Two electrons in BeH₄⁶⁺, with neighbouring nuclei 1.1 bohr apart

Nuclei of charges 4, 1, 1, 1 and 1 are fixed at the apex and then round the base of a square pyramid with all edges 1.1 bohr. In atomic units and in the continuum, an electron has h = −∇²/2 − Σ Zₖ/rₖ. Bound the lowest level E of H = h₁ + h₂ + 1/r₁₂.

Final and intermediate bounds are rounded outwards (lower ones down, upper ones up). Gaps come from the printed bounds.

1. The united atom. Sharing the kinetic energy and the repulsion as 1/2, 1/8, 1/8, 1/8, 1/8 makes H an average of ions of charge 8. Their bare ground state has ⟨r₁₂⟩ = 35/128, so Bazley's projection gives E ≥ −64 + min(128/35, 24) = −2112/35 ≥ −60.35.

2. The two lowest levels e₁ and e₂ of h. With K = (κ² − ∇²)/2, each 1/rₖ is K/κ on e^(−κrₖ) and at most K/(2κ) on its K-orthogonal complement (Coulomb Sturmians). In K's inner product their normalized overlap is S = (1 + κd)e^(−κd) at distance d. So h's nth level is at least −κ²/2 if Σ Zₖ + λₙ ≤ 2κ, where λₙ is the nth largest eigenvalue of SₖₗZₗ.
At κ = 6.01, S is at most 0.0103 (d = 1.1) and 0.0010 (d = 1.1√2), and λ₁ is at most the largest row sum with the weights 1, 0.014, 0.014, 0.014, 0.014:
nucleus 1: 4 + 0.056·0.0103 ≤ 4.001
nuclei 2, 3, 4 and 5: 1 + (4.028·0.0103 + 0.014·0.0010)/0.014 ≤ 3.965
As 8 + 4.001 ≤ 2·6.01, e₁ ≥ −6.01²/2 ≥ −18.07.
At κ = 4.55, S, rounded up by less than 0.001, is 0.041 and 0.007, and by interlacing λ₂ is at most the largest absolute row sum after removing nucleus 1:
nuclei 2, 3, 4 and 5: 1 + 2·0.041 + 0.007 = 1.089
As 8 + 1.089 ≤ 2·4.55, e₂ ≥ −10.36. Without repulsion, E ≥ −2·18.07 = −36.14.

3. Projecting on the unknown orbital. With Δ = e₂ − e₁, the dipole sum rule limits each coordinate's variance in h's ground state to 1/(2Δ), so ⟨r₁₂⟩ ≤ √(3/Δ) for two electrons in it. Bazley's bound 2e₁ + min(√(Δ/3), Δ) rises with both levels, so their lower bounds may stand in.
E ≥ −2·18.07 + min(√(7.71/3), 7.71) ≥ −34.54.

4. A trial state. Put both electrons in e^(−s) at nucleus 1, with s = 3.7r. Its kinetic energy is (1/2)·3.7², its self-repulsion is (5/8)·3.7, and its potential is 3.7·v(s), with v = 1/s − (1/s + 1)e^(−2s).
Charge 4 at the centre: v = 1.
Charge 4 at distance 1.1: s = 4.07 and v ≥ 0.24533.
So E ≤ 3.7² − 7.4·(4 + 4·0.24533) + (5/8)·3.7 ≤ −20.85.

Result: −34.54 ≤ E ≤ −20.85. Relative to the trial state's total binding, 20.85, the gaps are 189% (united atom), 73.3% (no repulsion) and 65.7% (sum rule). A Gaussian basis gives e₁ ≈ −11.68 and e₂ ≈ −6.37 (uncertified), with which step 3 would give −22.03.